Ising model on the Shastry–Sutherland lattice, with J₁, J₂, J₅, J₆, J₇ and h

The infinite Shastry–Sutherland lattice has sites (1,−2), (−2,−1), (2,1), (−1,2), repeated with periods (6,0) and (0,6), with metric R² = x² + y². Each site has a spin σ = ±1, and H = Σ J σᵢσⱼ − Σ h σᵢ, counting each pair once, with couplings labelled by symmetry class.

class | R² | example | pairs per site
1 | 8 | (4,−1) to (2,1) | 1/2
2 | 10 | (2,1) to (−1,2) | 2
5 | 34 | (1,−2) to (−4,1) | 2
6 | 36 | (−4,1) to (2,1) | 2
7 | 58 | (−5,−2) to (2,1) | 2

Bound the ground-state energy per site, E₀, for (J₁, J₂, J₅, J₆, J₇, h) = (−20, 21, −16, 18, 11, 35), (12, 7, −1, 1, 2, 37), (4, −2, 2, 1, −1, 2), (4, 1, 1, 2, −1, 13) and (10, 1, 3, −3, −2, 9).

With spatial averages M = ⟨σ⟩ and C = ⟨σᵢσⱼ⟩, the energy per site is E = (1/2)J₁C₁ + 2J₂C₂ + 2J₅C₅ + 2J₆C₆ + 2J₇C₇ − hM. An inequality that holds in every state of a small cluster can be averaged over all the cluster's symmetry images. That makes it a linear constraint on these moments in any configuration, periodic or not. Below, a, b, c, … are the values on a cluster's sites, in order, and brackets give the classes of their pairs. Each step adds a constraint that the last optimum violates, and minimizes E again. The steps were picked from a wider search, with the final certificate known.

For (−20, 21, −16, 18, 11, 35), E = −35M − 10C₁ + 42C₂ − 32C₅ + 36C₆ + 22C₇. Term by term, E ≥ −177 at the moments (M, C₁, C₂, C₅, C₆, C₇) = (1, 1, −1, 1, −1, −1).
On the pair a (−5,−2), b (2,1) [in class 7], L₁ = ⟨(1−a)(1−b)⟩ = 1 − 2M + C₇ ≥ 0. It was −2 at the last optimum; now linear programming gives E ≥ −142 at (0, 1, −1, 1, −1, −1).
On the triangle a (1,−2), b (2,1), c (1,4) [ab, bc in class 2; ac in 6], ⟨(a+b+c)²⟩ = 3 + 4C₂ + 2C₆ ≥ 1, as the sum is odd, so L₂ = 1 + 2C₂ + C₆ ≥ 0. It was −2; now E ≥ −100 at (0, 1, 0, 1, −1, −1).
On (1,−2), (−4,1), (1,4) [ab, bc in 5; ac in 6], (a−b+c)² ≥ 1 gives L₃ = 1 − 2C₅ + C₆ ≥ 0. It was −2; now E ≥ −70 at (0, 1, −1, 1, 1, −1).
On (4,−1), (2,1), (−1,2) [ab in 1; bc in 2; ac in 5], (b+c−a)² ≥ 1 gives L₄ = 1 − C₁ + C₂ − C₅ ≥ 0. It was −2; now E ≥ −68 at (0, 1, 0, 0, −1, −1).
On (1,−2), (8,1), (1,4) [ac in 6; ab, bc in 7], (a+b+c)² ≥ 1 gives L₅ = 1 + C₆ + 2C₇ ≥ 0. It was −2; now E ≥ −127/2 at (1/2, 1, 0, 0, −1, 0).
On (−4,1), (2,1) [in class 6], L₆ = ⟨(1−a)(1−b)⟩ = 1 − 2M + C₆ ≥ 0. It was −1; now E ≥ −59 at (1/3, 1/3, −1/3, 1/3, −1/3, −1/3).
On a (1,−2), b (2,1), c (8,1), d (1,4) [ab, bd in 2; ad, bc in 6; ac, cd in 7], ⟨(a+b+c+d−1)²⟩ = 5 − 8M + 4C₂ + 4C₆ + 4C₇ ≥ 1, so L₇ = 1 − 2M + C₂ + C₆ + C₇ ≥ 0. It was −2/3; now E ≥ −50 at (0, −1, −1, 1, 1, −1).
On (4,−1), (−1,2), (1,4) [bc in 1; ab, ac in 5], (b+c−a)² ≥ 1 gives L₈ = 1 + C₁ − 2C₅ ≥ 0. It was −2; now E ≥ −48 at (0, 0, −1/2, 1/2, 0, −1/2).
The certificate is E + 48 = (27/4)L₂ + (19/2)L₃ + 11L₄ + (9/4)L₅ + (35/2)L₇ + L₈, in which no term is negative. From above, a search of periodic cells suggests σ = −1 only where x − y ≡ 1, 3 mod 8 (16-site cell). Per cell 4 of 8, 24 of 32, 8 of 32, 16 of 32 and 24 of 32 pairs are antiparallel, which matches the optimum, so E₀ = −48.
Relative to the ordering energy (a uniformly random configuration’s energy minus this one’s), 48, the gap went 269%, 196%, 108%, 46%, 42%, 32%, 23%, 4.2%, 0, and dropping one constraint reopens it to 26% (L₂), 26% (L₃), 46% (L₄), 5.2% (L₅), 23% (L₇) or 4.2% (L₈). For general couplings the multipliers are (J₁ + 6J₂ + 2J₅ + 4J₆ − 2J₇ − 2h)/8 on L₂, (12J₆ − J₁ − 6J₂ − 2J₅ − 6J₇)/8 on L₃, (2J₂ + 2J₇ − J₁ − 2J₅ − 4J₆)/4 on L₄, (4J₇ − h)/4 on L₅, h/2 on L₇ and (J₁ + 2J₂ − 2J₅ − 4J₆ + 2J₇)/4 on L₈. Varying h alone, the proof holds for 0 ≤ h ≤ 44.

For (12, 7, −1, 1, 2, 37), E = −37M + 6C₁ + 14C₂ − 2C₅ + 2C₆ + 4C₇. With L₁ to L₈, E ≥ −51 at (1, −1, −1, 0, 1, 1).
On (2,1), (−1,2) [in class 2], L₉ = ⟨(1−a)(1−b)⟩ = 1 − 2M + C₂ ≥ 0. It was −2; now E ≥ −49/2 at (1/2, −1, 0, 0, 0, 0).
On (4,−1), (2,1) [in class 1], L₁₀ = ⟨(1−a)(1−b)⟩ = 1 − 2M + C₁ ≥ 0. It was −1; now E ≥ −22 at (0, −1, −1, 0, 1, −1).
On (2,1), (−1,2), (1,4) [bc in 1; ab, ac in 2], (a+b+c)² ≥ 1 gives L₁₁ = 1 + C₁ + 2C₂ ≥ 0. It was −2; now E ≥ −61/3 at (1/3, −1/3, −1/3, 1/3, 1/3, −1/3).
The certificate is E + 61/3 = 2L₁ + 2L₇ + L₈ + (31/3)L₉ + (25/6)L₁₀ + (5/6)L₁₁. Take σ = −1 only where y ≡ 1, 5 mod 9 (12-site cell). Per cell 4 of 6, 16 of 24, 8 of 24, 8 of 24 and 16 of 24 pairs are antiparallel, which matches the optimum, so E₀ = −61/3.
Relative to the ordering energy, 61/3, the gap went 151%, 20%, 8.2%, 0, and dropping one constraint reopens it to 6.6% (L₁), 6.6% (L₇), 3.3% (L₈), 82% (L₉), 20% (L₁₀) or 8.2% (L₁₁). For general couplings the multipliers are 2J₇ − 2J₆ on L₁, 2J₆ on L₇, −J₅ on L₈, (2J₂ + h − J₁ − 2J₅ − 2J₆ − 4J₇)/3 on L₉, (2J₁ − 4J₂ + 4J₅ + 4J₆ − 4J₇ + h)/6 on L₁₀ and (J₁ + 4J₂ + 2J₅ − 4J₆ + 4J₇ − h)/6 on L₁₁. Varying h alone, the proof holds for 12 ≤ h ≤ 42.

For (4, −2, 2, 1, −1, 2), E = −2M + 2C₁ − 4C₂ + 4C₅ + 2C₆ − 2C₇. With L₁ to L₁₁, E ≥ −14 at (0, −1, 1, −1, −1, 1).
On the sites of L₂, (a−b+c)² ≥ 1 gives L₁₂ = 1 − 2C₂ + C₆ ≥ 0. It was −2; now E ≥ −10 at (0, −1, 1, −1, 1, 1).
On the sites of L₈, (a+b+c)² ≥ 1 gives L₁₃ = 1 + C₁ + 2C₅ ≥ 0. It was −2; now E ≥ −8 at (1, 1, 1, −1, 1, 1).
On (1,−2), (−4,1) [in class 5], L₁₄ = ⟨(1−a)(1−b)⟩ = 1 − 2M + C₅ ≥ 0. It was −2; now E ≥ −20/3 at (1/3, −1/3, 1, −1/3, 1, 1).
On the sites of L₁₁, (b+c−a)² ≥ 1 gives L₁₅ = 1 + C₁ − 2C₂ ≥ 0. It was −4/3, but (1/3, −1/3, 1/3, −1/3, −1/3, 1) still reaches −20/3.
On the sites of L₅, (a−b+c)² ≥ 1 gives L₁₆ = 1 + C₆ − 2C₇ ≥ 0. It was −4/3; now E ≥ −6 at (0, 1, 1, −1, 1, 1).
On (−4,1), (2,1), (1,4) [bc in 2; ac in 5; ab in 6], (a−b+c)² ≥ 1 gives L₁₇ = 1 − C₂ + C₅ − C₆ ≥ 0. It was −2; now E ≥ −11/2 at (1/4, 0, 1/2, −1/2, 0, 1/2).
On a (4,−1), b (2,1), c (−1,2), d (1,4) [ab, cd in 1; bc, bd in 2; ac, ad in 5], ⟨(a−b+c+d−1)²⟩ = 5 − 4M − 4C₂ + 4C₅ ≥ 1, so L₁₈ = 1 − M − C₂ + C₅ ≥ 0. It was −1/4; now E ≥ −16/3 at (1/3, −1/3, 1/3, −1/3, −1/3, 1/3).
On a (1,−2), b (−2,−1), c (−4,1), d (1,4) [bc in 1; ab in 2; ac, bd, cd in 5; ad in 6], ⟨(a+b+c+d−1)²⟩ = 5 − 8M + 2C₁ + 2C₂ + 6C₅ + 2C₆ ≥ 1, so L₁₉ = 2 − 4M + C₁ + C₂ + 3C₅ + C₆ ≥ 0. It was −2/3; now E ≥ −26/5 at (1/5, −1/5, 2/5, −2/5, −1/5, 2/5).
On a (−1,−4), b (4,−1), c (−4,1), d (2,1), e (−1,2), f (1,4), add these lines, whose means follow the arrows:
  −(a + b + c + f) → −4M
  ef → C₁
  −(ce + de + df) → −3C₂
  ab + ac + ad + be + bf → 5C₅
  cd → C₆
Over 2⁶ states the least sum is −4, so L₂₀ = 4 − 4M + C₁ − 3C₂ + 5C₅ + C₆ ≥ 0. It was −2/5; now E ≥ −5 at (1/6, −1/3, 1/3, −1/3, −1/3, 1/3).
The certificate is E + 5 = (1/2)L₁₂ + (3/4)L₁₃ + (3/4)L₁₅ + L₁₆ + (1/2)L₂₀. Take σ = −1 only where 3x + y ≡ 1, 3 mod 8 (16-site cell). Per cell 4 of 8, 8 of 32, 24 of 32, 16 of 32 and 8 of 32 pairs are antiparallel, and the moments are (0, 0, 1/2, −1/2, 0, 1/2), so E₀ = −5.
Relative to the ordering energy, 5, the gap went 180%, 100%, 60%, 33%, 33%, 20%, 10%, 6.7%, 4.0%, 0, and dropping one constraint reopens it to 20% (L₁₂), 30% (L₁₃), 12% (L₁₅), 27% (L₁₆) or 4.0% (L₂₀). The simpler choice of σ = −1 only where 3x − y ≡ 1, 11 mod 12 (8-site cell) has moments (0, −1, 0, 0, −1, 0), so the certificate's nonzero term is L₂₀ = 2, and it lies (1/2)·2 = 1 above the lower bound.

For (4, 1, 1, 2, −1, 13), E = −13M + 2C₁ + 2C₂ + 2C₅ + 4C₆ − 2C₇. With L₁ to L₂₀, E ≥ −15/2 at (1/2, 0, 0, 0, 0, 1/2).
On a (1,−2), b (4,−1), c (8,1), d (1,4) [ab in 2; bc in a further class 3, with R² = 20; bd in 5; ad in 6; ac, cd in 7], ⟨(a+b−c+d−1)²⟩ = 5 − 4M + 2C₂ + 2C₅ + 2C₆ − 4C₇ − 2C₃ ≥ 1, so 2 − 2M + C₂ + C₅ + C₆ − 2C₇ − C₃ ≥ 0. On a (−2,−1), b (4,−1), c (2,1), d (−1,2), e (1,4) [bc, de in 1; ad, cd, ce in 2; ac in 3; ae, bd, be in 5; ab in 6], ⟨(a+b+c+d+e−2)²⟩ = 9 − 20M + 4C₁ + 6C₂ + 6C₅ + 2C₆ + 2C₃ ≥ 1, so 4 − 10M + 2C₁ + 3C₂ + 3C₅ + C₆ + C₃ ≥ 0. Adding these two cancels C₃ and leaves 6 − 12M + 2C₁ + 4C₂ + 4C₅ + 2C₆ − 2C₇ ≥ 0, or L₂₁ = 3 − 6M + C₁ + 2C₂ + 2C₅ + C₆ − C₇ ≥ 0. It was −1/2; now E ≥ −7 at (3/5, 1/5, 1/5, 1/5, 1/5, 3/5).
The certificate is E + 7 = (5/2)L₆ + L₁₀ + (1/2)L₁₆ + L₂₁. Take σ = −1 only where 3x + y ≡ 1, 23 mod 24 (16-site cell). Per cell 4 of 8, 12 of 32, 16 of 32, 16 of 32 and 8 of 32 pairs are antiparallel, and the moments are (1/2, 0, 1/4, 0, 0, 1/2), so E₀ = −7.
Relative to the ordering energy, 7, the gap went 7.1%, 0, and dropping one constraint reopens it to 24% (L₆), 8.2% (L₁₀), 14% (L₁₆) or 7.1% (L₂₁). The simpler choice of σ = −1 only where x + y ≡ 1, 11 mod 12 (8-site cell) has moments (1/2, 0, 0, 0, 0, 0), so the certificate's nonzero term is L₁₆ = 1, and it lies (1/2)·1 = 1/2 above the lower bound.

For (10, 1, 3, −3, −2, 9), E = −9M + 5C₁ + 2C₂ + 6C₅ − 6C₆ − 4C₇. With L₁ to L₂₁, E ≥ −67/4 at (1/4, −1/2, −1/4, −1/4, 1, 1).
On (1,−2), (2,1), (8,1) [ab in 2; bc in 6; ac in 7], (a+b−c)² ≥ 1 gives L₂₂ = 1 + C₂ − C₆ − C₇ ≥ 0. It was −5/4; now E ≥ −12 at (1/3, −1/3, −1/3, −1/3, 1, −1/3).
On the sites of L₁₈, ⟨(a+b+c+d−1)²⟩ = 5 − 8M + 4C₁ + 4C₂ + 4C₅ ≥ 1, so L₂₃ = 1 − 2M + C₁ + C₂ + C₅ ≥ 0. It was −2/3; now E ≥ −47/4 at (1/4, −1/2, 1/4, −1/4, 1/2, 3/4).
On a (−2,−1), b (4,−1), c (2,1), d (−1,2), e (5,2), f (1,4) [bc, df in 1; ad, be, cd, ce, cf in 2; ac, ef in 3; af, bd, bf in 5; ab, de in 6; ae in 7], ⟨(a+b+c+d−e+f−1)²⟩ = 7 − 8M + 4C₁ + 2C₂ + 6C₅ − 2C₇ ≥ 1, so L₂₄ = 3 − 4M + 2C₁ + C₂ + 3C₅ − C₇ ≥ 0. It was −1/4; now E ≥ −58/5 at (1/5, −3/5, 1/5, −1/5, 3/5, 3/5).
On a (1,−2), b (−2,−1), c (4,−1), d (−4,1), e (2,1), f (−1,2), g (5,2), k (1,4), l (−2,5), m (4,5), add:
  l − (b + c + m) − 2(d + f + k) → −8M
  2(bd + fk) + ce → 5C₁
  df + ef − (ek + fl + kl) → −C₂
  3dk + 2(bk + cf) + ck + fm → 9C₅
  −(bc + bl + lm) − 2de → −5C₆
  −(al + gl) → −2C₇
  em − be → 0, in class 3
  ag − el → 0, in a further class 4, with R² = 32
Over 2¹⁰ states the least sum is −10, so L₂₅ = 10 − 8M + 5C₁ − C₂ + 9C₅ − 5C₆ − 2C₇ ≥ 0. It was −4/5; now E ≥ −78/7 at (3/7, −1/7, 1/7, −1/7, 5/7, 3/7).
The certificate is E + 78/7 = (25/14)L₁₀ + (1/7)L₁₄ + (1/14)L₁₇ + (19/7)L₂₂ + (9/14)L₂₅. Take σ = −1 only where y ≡ 0, 1 mod 7 (28-site cell). Per cell 8 of 14, 24 of 56, 32 of 56, 8 of 56 and 16 of 56 pairs are antiparallel, which matches the optimum, so E₀ = −78/7.
Relative to the ordering energy, 78/7, the gap went 50%, 7.7%, 5.4%, 4.1%, 0, and dropping one constraint reopens it to 11% (L₁₀), 0.30% (L₁₄), 0.30% (L₁₇), 27% (L₂₂) or 4.1% (L₂₅). The simpler choice of σ = −1 only where x ≡ 2 mod 3 (4-site cell) has moments (0, −1, 0, 0, 1, 0), so the certificate's nonzero term is L₁₄ = 1, and it lies (1/7)·1 = 1/7 above the lower bound.

The searches whose results were kept took 1 s.